Which excitation classes a density-matrix bound needs: H₃SiNH⁻, (6e, 6o)

The model geometry is Cs, with these bond lengths in Å: Si–N 1.67; N–H1 1.02; Si–H2, Si–H4 1.55; Si–H3 1.52. Angles: H3–Si–N 110°, H2–Si–N 122°, H1–N–Si 114°. Dihedrals: H2–Si–N–H1 −62°, H3–Si–N–H1 180°. H is the Coulomb Hamiltonian of 6 electrons in the 6 natural orbitals of a ¹A′ CASSCF/cc-pVDZ solution, with 10 inner orbitals (8 a′, 2 a″) kept full. This finite model is defined by its integrals in double precision, and its lower bounds say nothing about the continuum.

Orbitals (Cs labels; main atomic weights):
1 (a′): σ(Si–H); H2/H4 1s 34%, Si 3s 29%, H3 1s 17%
2 (a′): σ(Si–H3); H3 1s 43%, Si 3p 31%
3 (a″): σ(Si–H2, Si–H4); H2/H4 1s 69%, Si 3p 26%
4 (a′): σ*(Si–H); Si 3s 40%, H2/H4 1s 33%
5 (a′): σ*(Si–H3); Si 3p 49%, H3 1s 24%, non-valence 14%
6 (a″): σ*(Si–H2, Si–H4); Si 3p 46%, H2/H4 1s 29%, non-valence 18%

The determinant Φ with occupations |222000⟩ lies at −345.6632 hartree. E is H's lowest singlet eigenvalue, in millihartree (mEh) from there, and −E will be called the correlation energy. If operators are sorted by whether each index is filled or empty in Φ, which classes tighten the lower bound?

Energy bounds are rounded outwards (lower ones down, upper ones up). The gaps and percentages that follow come from the printed numbers.

⟨H⟩ is linear in the one- and two-electron density matrices (the moments), so its minimum under conditions that every state obeys is a lower bound, here certified in interval arithmetic. The minimizing moments are called the optimum. With annihilators a, occupations n = a†a and their total N, ⟨B†B⟩ ≥ 0 for any linear combination B of monomials aa (D), a†a† (Q) or a†a (G). For aaa (T1) or a†aa (T2), the three-electron terms cancel in ⟨B†B + BB†⟩ ≥ 0. The moments are spin-invariant, and obey the sum rules ⟨X(N − 6)⟩ = ⟨XS_z⟩ = 0 for X = 1 or a†a.

Full CI (95 ¹A′ functions) gives a state Ψ with the leading weights |222000⟩ 0.972, |121101⟩ 0.0042, |112110⟩ 0.0039, |220200⟩ 0.0027, |202020⟩ 0.0027, |211101⟩ 0.0026 and occupations 1.986, 1.980, 1.979, 0.026, 0.015, 0.015. Ψ proves E ≤ −39.5419 and is numerically exact, so a lower bound's gap to that is its own slack. DQG gives E ≥ −41.87 in 0.07 s, a gap of 2.3281 mEh, or 5.9% of the correlation energy.

Write o for an annihilator on the filled orbitals 1, 2 and 3, and v for one on the empty 4, 5 and 6. The column Φ has ⟨B†B⟩, or ⟨B†B + BB†⟩, in Φ for a monomial B on distinct spin orbitals. Moments are uncertified. Barring one class of monomials from the B of DQG gives:
class | monomials | Φ | E ≥ without it | factor on the gap
oo (D) | C(6,2) = 15 | 1 | −42.53 | ×1.28
ov (D) | 6×6 = 36 | 0 | −42.27 | ×1.17
vv (D) | C(6,2) = 15 | 0 | −42.59 | ×1.31
o†o† (Q) | C(6,2) = 15 | 0 | −42.71 | ×1.36
o†v† (Q) | 6×6 = 36 | 0 | −42.16 | ×1.12
v†v† (Q) | C(6,2) = 15 | 1 | −42.65 | ×1.34
o†o (G) | 6×6 = 36 | 0 | −42.91 | ×1.45
o†v (G) | 6×6 = 36 | 0 | −58.79 | ×8.27
v†o (G) | 6×6 = 36 | 1 | −58.78 | ×8.26
v†v (G) | 6×6 = 36 | 0 | −43.25 | ×1.59

Without vv, the optimum violates D, for example on orbitals 1 [σ(Si–H)], 3 [σ(Si–H2, Si–H4)] and 6 [σ*(Si–H2, Si–H4)]. Take B₁ = a₁↓a₁↑, B₂ = a₃↓a₃↑ and B₃ = a₆↓a₆↑.
rounded mean of | Ψ | optimum
B₁†B₁ = n₁↑n₁↓ | 0.9883 | 0.9899
B₂†B₂ = n₃↑n₃↓ | 0.9852 | 0.9863
B₃†B₃ = n₆↑n₆↓ | 0.0033 | 0.0039
B₁†B₂ = a†₁↑a†₁↓a₃↓a₃↑ | 0.0032 | 0.0046
B₁†B₃ = a†₁↑a†₁↓a₆↓a₆↑ | −0.0205 | −0.0489
B₂†B₃ = a†₃↑a†₃↓a₆↓a₆↑ | −0.0485 | −0.0564
For B = B₁ + B₂ + 15B₃, the last column gives ⟨B†B⟩ = 0.9899 + 0.9863 + 225×0.0039 + 2×0.0046 − 30×0.0489 − 30×0.0564 = −0.2961, against 0.6524 in Ψ.

Without o†o†, the optimum violates Q, for example on orbitals 2 [σ(Si–H3)], 3 [σ(Si–H2, Si–H4)] and 4 [σ*(Si–H)]. Take B₁ = a†₄↑a†₄↓, B₂ = a†₃↑a†₃↓ and B₃ = a†₂↑a†₂↓.
rounded mean of | Ψ | optimum
B₁†B₁ = (1−n₄↑)(1−n₄↓) = 1 − n₄↑ − n₄↓ + n₄↑n₄↓ | 0.9807 | 0.9799
B₂†B₂ = (1−n₃↑)(1−n₃↓) = 1 − n₃↑ − n₃↓ + n₃↑n₃↓ | 0.0065 | 0.0050
B₃†B₃ = (1−n₂↑)(1−n₂↓) = 1 − n₂↑ − n₂↓ + n₂↑n₂↓ | 0.0060 | 0.0043
B₁†B₂ = a₄↓a₄↑a†₃↑a†₃↓ = a†₃↑a†₃↓a₄↓a₄↑ | −0.0521 | −0.0487
B₁†B₃ = a₄↓a₄↑a†₂↑a†₂↓ = a†₂↑a†₂↓a₄↓a₄↑ | −0.0438 | −0.0398
B₂†B₃ = a₃↓a₃↑a†₂↑a†₂↓ = a†₂↑a†₂↓a₃↓a₃↑ | 0.0025 | −0.0051
For B = B₁ + 7B₂ + 7B₃, the last column gives ⟨B†B⟩ = 0.9799 + 49×0.0050 + 49×0.0043 − 14×0.0487 − 14×0.0398 − 98×0.0051 = −0.3032, against 0.4956 in Ψ.

Without o†v, the optimum violates G, for example on orbitals 1 [σ(Si–H)], 2 [σ(Si–H3)], 3 [σ(Si–H2, Si–H4)], 4 [σ*(Si–H)], 5 [σ*(Si–H3)] and 6 [σ*(Si–H2, Si–H4)]. Take B₁ = a†₄↑a₁↑, B₂ = a†₃↑a₆↑ and B₃ = a†₂↑a₅↑.
rounded mean of | Ψ | optimum
B₁†B₁ = n₁↑(1−n₄↑) = n₁↑ − n₁↑n₄↑ | 0.984 | 0.987
B₂†B₂ = (1−n₃↑)n₆↑ = n₆↑ − n₃↑n₆↑ | 0.005 | 0.013
B₃†B₃ = (1−n₂↑)n₅↑ = n₅↑ − n₂↑n₅↑ | 0.005 | 0.013
B₁†B₂ = a†₁↑a₄↑a†₃↑a₆↑ = a†₁↑a†₃↑a₆↑a₄↑ | 0.005 | 0.114
B₁†B₃ = a†₁↑a₄↑a†₂↑a₅↑ = a†₁↑a†₂↑a₅↑a₄↑ | −0.004 | −0.114
B₂†B₃ = a†₆↑a₃↑a†₂↑a₅↑ = −a†₂↑a†₆↑a₅↑a₃↑ | −0.002 | 0.000
For B = B₁ − 4B₂ + 4B₃, the last column gives ⟨B†B⟩ = 0.987 + 16×0.013 + 16×0.013 − 8×0.114 − 8×0.114 − 32×0.000 = −0.421, against 1.136 in Ψ.

Now add one three-index class to DQG. An eigenvalue is the least value of a condition's mean square over B with coefficients of norm 1, here at the DQG optimum (– if above −10⁻⁵).
class | monomials | Φ | eigenvalue | E ≥ | gap closed
ooo (T1) | C(6,3) = 20 | 1 | – | −41.87 | 0%
oov (T1) | C(6,2)×6 = 90 | 0 | −0.0017 | −40.708 | 50%
ovv (T1) | 6×C(6,2) = 90 | 0 | −0.0014 | −40.737 | 49%
vvv (T1) | C(6,3) = 20 | 1 | – | −41.87 | 0%
o†oo (T2) | 6×C(6,2) = 90 | 0 | −0.00034 | −41.85 | 0.9%
o†ov (T2) | 6×6×6 = 216 | 0 | −0.0017 | −40.675 | 51%
o†vv (T2) | 6×C(6,2) = 90 | 1 | – | −41.87 | 0%
v†oo (T2) | 6×C(6,2) = 90 | 1 | – | −41.87 | 0%
v†ov (T2) | 6×6×6 = 216 | 0 | −0.0016 | −40.756 | 48%
v†vv (T2) | 6×C(6,2) = 90 | 0 | −0.00067 | −41.80 | 3.0%

Within o†ov, the DQG optimum violates T2, for example on orbitals 1 [σ(Si–H)], 2 [σ(Si–H3)], 3 [σ(Si–H2, Si–H4)], 4 [σ*(Si–H)], 5 [σ*(Si–H3)] and 6 [σ*(Si–H2, Si–H4)]. Take B₁ = a†₃↓a₆↑a₁↑, B₂ = a†₁↓a₅↑a₂↑ and B₃ = a†₁↓a₄↑a₁↑, with {B₁†, B₂} = 0 (braces are anticommutators).
rounded mean of | Ψ | DQG
{B₁†, B₁} = n₁↑(1−n₃↓)n₆↑ + (1−n₁↑)n₃↓(1−n₆↑) = n₃↓ − n₁↑n₃↓ + n₁↑n₆↑ − n₃↓n₆↑ | 0.0074 | 0.0070
{B₂†, B₂} = (1−n₁↓)n₂↑n₅↑ + n₁↓(1−n₂↑)(1−n₅↑) | 0.0048 | 0.0048
{B₃†, B₃} = n₁↑(1−n₁↓)n₄↑ + (1−n₁↑)n₁↓(1−n₄↑) | 0.0040 | 0.0011
{B₁†, B₃} = −[n₁↑ + (1−n₁↑)]a†₁↓a†₆↑a₄↑a₃↓ = −a†₁↓a†₆↑a₄↑a₃↓ | −0.0032 | −0.0030
{B₂†, B₃} = [(1−n₁↓) + n₁↓]a†₂↑a†₅↑a₄↑a₁↑ = a†₂↑a†₅↑a₄↑a₁↑ | −0.0025 | −0.0023
For B = B₁ + B₂ + 2B₃, the last column gives ⟨B†B + BB†⟩ = 0.0070 + 0.0048 + 4×0.0011 − 4×0.0030 − 4×0.0023 = −0.0050, against 0.0054 in Ψ. Alone, this 3×3 block gives E ≥ −41.78, closing 3.9% of the gap.

Two classes in the same B also bring their cross terms. The best six of the 21 pairs within T1 or T2:
pair | their separate shares | E ≥ | gap closed
o†vv with v†ov | 0% and 48% | −39.965 | 82%
ovv with ooo | 49% and 0% | −39.976 | 81%
o†ov with v†oo | 51% and 0% | −40.073 | 77%
oov with vvv | 50% and 0% | −40.131 | 75%
oov with ovv | 50% and 49% | −40.415 | 62%
o†oo with v†ov | 0.9% and 48% | −40.419 | 62%

Across o†vv and v†ov, the DQG optimum violates T2, for example on orbitals 1 [σ(Si–H)], 2 [σ(Si–H3)], 3 [σ(Si–H2, Si–H4)], 4 [σ*(Si–H)] and 6 [σ*(Si–H2, Si–H4)]. Take B₁ = a†₂↓a₆↑a₄↑, B₂ = a†₄↓a₆↑a₁↑ and B₃ = a†₆↓a₆↑a₃↑.
rounded mean of | Ψ | DQG
{B₁†, B₁} = (1−n₂↓)n₄↑n₆↑ + n₂↓(1−n₄↑)(1−n₆↑) = n₂↓ − n₂↓n₄↑ − n₂↓n₆↑ + n₄↑n₆↑ | 0.97536 | 0.97741
{B₂†, B₂} = n₁↑(1−n₄↓)n₆↑ + (1−n₁↑)n₄↓(1−n₆↑) | 0.00565 | 0.00357
{B₃†, B₃} = n₃↑n₆↑(1−n₆↓) + (1−n₃↑)(1−n₆↑)n₆↓ | 0.00383 | 0.00263
{B₁†, B₂} = −[n₆↑ + (1−n₆↑)]a†₄↑a†₄↓a₂↓a₁↑ = −a†₄↑a†₄↓a₂↓a₁↑ | −0.00347 | −0.00295
{B₁†, B₃} = [n₆↑ + (1−n₆↑)]a†₄↑a†₆↓a₃↑a₂↓ = a†₄↑a†₆↓a₃↑a₂↓ | 0.02515 | 0.02632
{B₂†, B₃} = −[n₆↑ + (1−n₆↑)]a†₁↑a†₆↓a₄↓a₃↑ = −a†₁↑a†₆↓a₄↓a₃↑ | −0.00315 | −0.00305
For B = B₁ − 20B₂ − 26B₃, the last column gives ⟨B†B + BB†⟩ = 0.97741 + 400×0.00357 + 676×0.00263 + 40×0.00295 − 52×0.02632 − 1040×0.00305 = −0.23935, against 1.37944 in Ψ. Alone, this 3×3 block gains next to nothing.

Across ovv and ooo, the DQG optimum violates T1, for example on orbitals 2 [σ(Si–H3)], 3 [σ(Si–H2, Si–H4)], 4 [σ*(Si–H)] and 6 [σ*(Si–H2, Si–H4)]. Take B₁ = a₃↑a₂↓a₂↑, B₂ = a₄↓a₄↑a₃↑ and B₃ = a₆↓a₆↑a₃↑.
rounded mean of | Ψ | DQG
{B₁†, B₁} = n₂↑n₂↓n₃↑ + (1−n₂↑)(1−n₂↓)(1−n₃↑) = 1 − n₂↑ − n₂↓ − n₃↑ + n₂↑n₂↓ + n₂↑n₃↑ + n₂↓n₃↑ | 0.9771 | 0.9802
{B₂†, B₂} = n₃↑n₄↑n₄↓ + (1−n₃↑)(1−n₄↑)(1−n₄↓) | 0.0067 | 0.0052
{B₃†, B₃} = n₃↑n₆↑n₆↓ + (1−n₃↑)(1−n₆↑)(1−n₆↓) | 0.0050 | 0.0043
{B₁†, B₂} = [n₃↑ + (1−n₃↑)]a†₂↑a†₂↓a₄↓a₄↑ = a†₂↑a†₂↓a₄↓a₄↑ | −0.0438 | −0.0468
{B₁†, B₃} = [n₃↑ + (1−n₃↑)]a†₂↑a†₂↓a₆↓a₆↑ = a†₂↑a†₂↓a₆↓a₆↑ | −0.0138 | −0.0048
{B₂†, B₃} = [n₃↑ + (1−n₃↑)]a†₄↑a†₄↓a₆↓a₆↑ = a†₄↑a†₄↓a₆↓a₆↑ | 0.0040 | 0.0045
For B = B₁ + 16B₂ − 14B₃, the last column gives ⟨B†B + BB†⟩ = 0.9802 + 256×0.0052 + 196×0.0043 − 32×0.0468 + 28×0.0048 − 448×0.0045 = −0.2250, against 0.8651 in Ψ. Alone, this 3×3 block gives E ≥ −41.85, closing 0.9% of the gap.

From the best pair, classes are added according to the eigenvalue that they expose at the last optimum.
added | eigenvalue | spin-adapted operators | E ≥ | gap over −E | DQG gap closed | seconds
o†vv, v†ov | −0.0028 | 117 | −39.965 | 1.1% | 82% | 0.1
o†oo | −0.00059 | 153 | −39.803 | 0.66% | 89% | 0.1
o†ov | −0.00029 | 234 | −39.6429 | 0.26% | 96% | 0.3
v†vv | −0.00003 | 270 | −39.5830 | 0.10% | 98% | 0.4
v†oo | −0.00002 | 306 | −39.5494 | 0.019% | 99.7% | 0.5
ooo, oov, ovv, vvv | not calculated | 396 | −39.5494 | 0.019% | 99.7% | 0.5

With 30% of the operators, o†vv and v†ov bring 82% of what all of T1 and T2 bring.